Zero-point energy of ⁷Li¹⁴N⁻ from local energies

The ⁴Σ⁻ state of ⁷Li¹⁴N⁻, not rotating and with electron spin ignored, is modelled in cm⁻¹ on the whole line by

H = −8.115 d²/dx² + V, V = 9720y² + 100y³ + 800y⁴, y = 1 − e⁻ˣ < 1.

Here x = 1.5(r − 1.946) for a bond length r in Å, and the reduced mass 4.6741 u gives the kinetic coefficient K = 8.115. V was fitted to CCSD(T)/def2-TZVPPD energies from 1.62 to 2.58 Å (rms error 5 cm⁻¹ about its unrounded minimum) and made to keep a single well outside that range; the rounded numbers define H.

Enclose the lowest eigenvalue E₀, and test the spectroscopic formulas for ⁷Li¹⁴N⁻ against it. All claims are about this model, not about experiment.

Bounds, including any figure marked "at least", are rounded outwards (lower ones down, upper ones up). Slacks and percentages come from the printed numbers.

Expanding, V = 9720(x² − 0.9897x³ + 0.6502x⁴ + …). Perturbation theory then gives levels Y₀₀ + ωₑ(v + ½) − ωₑxₑ(v + ½)², with ωₑ = 2√(8.115·9720) = 561.70384, ωₑxₑ = 6.98953 and Dunham's constant Y₀₀ = 0.23984.

A Morse curve D(y − η)² has levels (2v + 1)√(KD)(1 − η) − K(v + ½)². With D = 9740 and η = −8×10⁻⁵, V minus that curve is about −6.234×10⁻⁵ − 1.558y − 20y² + 100y³ + 800y⁴, which is at least −0.18 (lowest at y = 0.094). So

E₀ ≥ √(8.115·9740)·1.00008 − 8.115/4 − 0.18 ≥ 278.95.

For A = d/dx + W(y), H = K A†A + U with U = V − KW² + K(1 − y)dW/dy, so E₀ ≥ min U. A linear W repeats the Morse comparison. A term wy² in W would cancel the 100y³ at w ≈ 0.178, and keeps U bounded below for |w| < √(800/8.115) = 9.93. Take

W = −0.4949 + 34.65y + 0.176y²,
U ≈ 279.197 − 0.0116y − 24.49y² + 1.023y³ + 799.7y⁴.

U has minima 279.009 at y = −0.124 and 279.010 at y = 0.123, so E₀ ≥ 279.00. That removes 13% of the Morse bound's slack. It is still 0.34 under the best upper bound below, 279.337735. In an uncertified grid solution the discarded K⟨A†A⟩ accounts for 0.0011 cm⁻¹, and the rest is the mean of U above the bound.

From above, take φ = exp(−34.2x − 34.7e⁻ˣ). Integrating by parts, 69.4⟨yⁿ⁺¹⟩ = (1 − n)⟨yⁿ⟩ + n⟨yⁿ⁻¹⟩, so ⟨y⟩ = 0.01441, ⟨y²⟩ = 0.0144092219, ⟨y³⟩ = 0.00020763 and ⟨y⁴⟩ = 0.000616894. The kinetic energy is 8.115·34.2/2, and

E₀ ≤ ⟨H⟩ ≈ 138.766500 + 140.057637 + 0.020763 + 0.493515, at most 279.33842.

The local energy Hφ/φ ≈ 279.56 − 51.19y² + 100y³ + 800y⁴ has variance σ² = 0.90964. Also V ≥ 9800(y + 0.0003)² − 3, which puts E₁ above 825. Temple's inequality, E₀ ≥ ⟨H⟩ − σ²/(E₁ − ⟨H⟩), then lowers ⟨H⟩ by 0.90964/(825 − 279.33842) ≈ 0.001667, to E₀ ≥ 279.33674.

Now multiply φ by a polynomial F(y). Any positive ψ gives Barta's bound E₀ ≥ min Hψ/ψ, which is the factorization with W = −ψ′/ψ; a linear program chooses F for it. Temple's bound uses the F of lowest energy (Ritz's). Each slack is the distance below 279.337735, relative to the anharmonic shift |E₀ − ωₑ/2| = 1.51.

degree ≤ | Barta | slack | Temple | slack | Ritz (upper) | time
0 | 277.8 | 102% | 279.33674 | 0.066% | 279.33842 | 200 ms
2 | 278.98 | 24% | 279.33679 | 0.063% | 279.33807 | 400 ms
4 | barely better | – | 279.337659 | 0.0050% | 279.337753 | 500 ms
6 | 279.323 | 0.98% | 279.337734 | 6.6×10⁻⁵% | 279.337735 | 700 ms
8 | 279.3366 | 0.075% | 279.337734 | 6.6×10⁻⁵% | 279.337735 | 1.3 s

Barta's certificate for degree ≤ 6 is F = 1 − 0.003921y + 0.01464y² − 0.0368y³ − 0.386y⁴ − 0.276y⁵. Its local energy dips to 279.3243 at y = −0.243, 279.3235 at y = −0.020 and 279.3237 at y = 0.178, while φ has an rms width of 0.12 in y. Sturm's theorem shows that neither F nor (H − 279.323)(Fφ)/φ has a root with y ≤ 1.

No Barta bound in the table passes Temple's for φ alone. For ⁷Li¹⁴N⁻ the best enclosure is 279.337734 ≤ E₀ ≤ 279.337735 cm⁻¹. Hence ωₑ/2 = 280.85 is too high by at least 1.5, ωₑ/2 − ωₑxₑ/4 = 279.105 is too low by at least 0.23 and ωₑ/2 − ωₑxₑ/4 + Y₀₀ = 279.34438 is too high by at least 0.0066.

Gaps and ratios use the printed bounds unless stated. Intermediate decimals and uncertified values are each rounded from full precision. The final lower bound is the table's at degree 6, and the worked certificates are lower rungs.